Boundary terms in a cluster bound for the Hubbard model with exchange on the Tasaki square lattice at n = 1

Spin-½ electrons move on an infinite two-dimensional lattice with sites A, B and C in each cell. Each cell's bonds, with the far end's cell offset in brackets, are of two types:
  α (base): A–A(1,0), A–A(0,1)
  β (teeth): A–B, A–C, B–A(1,0), C–A(0,1)
Coordination numbers are 8 for A, and 2 for B and C.

  H = Σ_bonds [−t T_ij + J S_i·S_j] + Σ_sites U d_i,

with T_ij = Σ_σ (c†_iσ c_jσ + h.c.), n_i = n_i↑ + n_i↓, d_i = n_i↑ n_i↓ and S_i the spin at i. Here t = 1, J = 0.5 and U = 5. There is n = 1 electron per site, and e is the ground-state energy per site.

Take the cluster A00 B00 C00 A01, with sites numbered 1 to 4 in that order. Sites are named by position, so B10 is site B of cell (1,0). Which equalities between the means of equivalent operators raise its lower bound on e most, starting from equal weights?

Bounds are rounded outwards (lower ones down, upper ones up). Gaps and percentages come from the printed numbers.

Averaging a ground state over the lattice's symmetries keeps its energy and gives equivalent terms equal means. The equivalent sites are B ~ C. So if a cluster operator h has the same total coefficient, for each type of term, as one cell of H − μ Σ n_i, then 3e − 3μ = ⟨h⟩, which is at least the lowest level λ of h over all sectors of particle number and Sᶻ. Each bound has its own best μ, and a cluster's means refer to a mixture of the lowest states of h with the right density. The cluster has the bonds α 14, β 12 13 34. Equal weights give
  h = −2 T_14 − (4/3)(T_12 + T_13 + T_34) + 2.5(d_1 + d_4) + 5(d_2 + d_3) + S_1·S_4 + (2/3)(S_1·S_2 + S_1·S_3 + S_3·S_4) − μ[0.5(n_1 + n_4) + (n_2 + n_3)],
and e ≥ −1.6354 at μ ≈ 2.08. The largest sector has 36 states. Some of the means that should agree are (uncertified)
  d_1 0.172, d_4 0.101;
  d_2 0.123, d_3 0.087;
  T_12 1.200, T_13 0.268, T_34 1.204;
  S_1·S_2 −0.360, S_1·S_3 0.088, S_3·S_4 −0.370;
  n_1 1.019, n_4 0.869;
  n_2 1.066, n_3 0.990.

Upper bounds come from trial states. Uncorrelated sites, filled at random so as to minimize just the on-site terms, have energy 0. A Hartree–Fock state (local spins up to 0.43, a net spin of 0.21 per site) gives e ≤ −0.6612. Separate strips holding 5/6 of the bonds, in matrix-product states of bond dimension 120, give e ≤ −0.7186. A gap is the distance from a lower bound to −0.7186, relative to the energy 0.7186 gained over the uncorrelated sites.

If operators F and G are equivalent in the lattice, a multiple of F − G may be added to h, and the best one forces ⟨F⟩ = ⟨G⟩. We write X_ij = Σ_σ (c†_iσ c_jσ + h.c.) n_i,−σ, Y_ij = Σ_σ (c†_iσ c_jσ + h.c.)(n_i,−σ − n_j,−σ)² and S_ij = ½ c†_i σ c_j + h.c. (σ being the Pauli matrices). For the five types of operator whose means disagree most, among simple ones on up to three orbitals, imposing just the most violated relation gives
  n_1 T_34 − n_4 T_13, with mean 1.235: e ≥ −1.5435;
  T_34 − T_13, with mean 0.936: e ≥ −1.5428;
  Y_34 − Y_13, with mean 0.914: e ≥ −1.5389;
  n_3 T_12 − n_2 T_13, with mean 0.802: e ≥ −1.5472;
  X_21 − X_31, with mean 0.497: e ≥ −1.5742.
Each step below makes such trials and keeps the best, reoptimizing all coefficients. An arrow is a translation, and ~ another symmetry.
step | F | G | their sites | ⟨F⟩, ⟨G⟩ before | both after | lower bound | its rise as a share of the starting gap
1 | Y_34 | Y_13 | C00 A01 ~ A00 C00 | 1.018, 0.104 | 0.388 | −1.5389 | 11%
2 | n_2 S_1·S_3 | n_3 S_1·S_2 | B00 A00 C00 ~ C00 A00 B00 | −0.054, −0.205 | −0.100 | −1.5126 | 2.9%
3 | X_12 | X_13 | A00 B00 ~ A00 C00 | 0.331, 0.230 | 0.264 | −1.5062 | 0.7%
4 | X_32 | X_23 | C00 B00 ~ B00 C00 | −0.211, −0.366 | −0.296 | −1.5018 | 0.5%
5 | S_2·S_13 | S_3·S_12 | B00 A00 C00 ~ C00 A00 B00 | 0.220, 0.119 | 0.127 | −1.4968 | 0.5%
6 | T_12 | T_34 | A00 B00 ~ C00 A01 | 0.637, 0.580 | 0.598 | −1.4952 | 0.2%
7 | n_2 d_3 | n_3 d_2 | B00 C00 ~ C00 B00 | 0.109, 0.077 | 0.105 | −1.4922 | 0.3%
8 | n_2 | n_3 | B00 ~ C00 | 1.084, 1.048 | 1.065 | −1.4783 | 1.5%
9 | X_34 | X_21 | C00 A01 ~ B00 A00 | 0.451, 0.392 | 0.419 | −1.4717 | 0.7%

At step 8 the largest mismatch, 0.071 between n_1 n_2 and n_3 n_4, would have gained 0.0017, against 0.0139 for the one kept. Steps 1, 2, 3, 4, 5, 7 and 9 bring in operators that h did not contain. Rounded to three decimals, the final certificate, at μ = 2.94, adds to h
  0.443(Y_34 − Y_13) + 0.445(n_2 S_1·S_3 − n_3 S_1·S_2) + 0.194(X_12 − X_13) + 0.02(X_32 − X_23) + 0.18(S_2·S_13 − S_3·S_12) + 0.84(T_12 − T_34) + 2.753(n_2 d_3 − n_3 d_2) + 2.308(n_2 − n_3) + 0.67(X_34 − X_21).
With 0, 1, 2, … electrons the lowest levels are about 0.00, −7.03, −12.52, −13.235, −13.235, −12.33, −10.14, −6.25, −2.64. The proved minimum gives e ≥ [−13.2352 + 2.94 × 3]/3 ≥ −1.4718. A separate certificate, not shown, has less rounded coefficients, and its own minimum over all particle numbers gives −1.4717.

Optimizing the weights of H's terms imposes 8 relations and gives −1.4832. Whole families, with P_ij = c†_i↑ c†_i↓ c_j↓ c_j↑ + h.c. and R_kij = c†_k↑ c†_k↓ (c_i↓ c_j↑ + c_j↓ c_i↑) + h.c., add to that:
family | more relations | lower bound | share of that gap closed
+ X_ij | 6 | −1.4567 | 3.5%
+ n_i d_j | 6 | −1.4713 | 1.6%
+ d_k T_ij | 2 | −1.4759 | 1.0%
+ d_i d_j | 2 | −1.4787 | 0.6%
+ n_k T_ij | 2 | −1.4798 | 0.4%
+ R_kij | 2 | −1.4801 | 0.4%
+ S_k·S_ij | 2 | −1.4816 | 0.2%
+ P_ij | 2 | −1.4824 | 0.1%
+ n_i n_j | 2 | −1.4828 | 0.1%
+ the families on up to two orbitals together | 20 | −1.4561 | 3.5%
+ the families on up to three orbitals together | 32 | −1.4541 | 3.8%
The first eight families' largest mismatches at the optimized weights are X_32 −0.188 against X_23 −0.414; n_2 d_3 0.104 against n_3 d_2 0.090; d_2 T_13 0.121 against d_3 T_12 0.081; d_1 d_2 0.004 against d_3 d_4 0.0002; n_2 T_13 0.702 against n_3 T_12 0.666; R_213 −0.048 against R_312 −0.080; S_2·S_13 0.202 against S_3·S_12 0.159; P_12 0.037 against P_34 0.030.
The families Y_ij, n_k S_i·S_j and d_k S_i·S_j, with six relations in all, gain next to nothing alone and have no row. The last row took 0.2 s from a warm start, and the nine chosen relations reach 90% of its gain over their starting point.

The gap 0.7355 of the best bound splits among the terms of H by the difference of their uncertified means:
term | coefficient per site | mean in the bound | in the best trial state | part of the gap
d_i on A | 5/3 | 0.125 | 0.114 | −0.018
d_i on B and C | 10/3 | 0.094 | 0.059 | −0.117
T_ij on α bonds | −2/3 | 1.619 | 0.236 | 0.922
S_i·S_j on α bonds | 1/3 | −0.375 | 0.004 | 0.126
T_ij on β bonds | −4/3 | 0.550 | 0.607 | −0.076
S_i·S_j on β bonds | 2/3 | −0.059 | −0.210 | −0.101

Result: −1.4541 ≤ e ≤ −0.7186, a gap of 102%. The lower bound comes from adding the families on up to three orbitals together, by a separate certificate that is not shown. The best mean-field energy found, −0.6612, is too high by 0.0574 to 0.7929.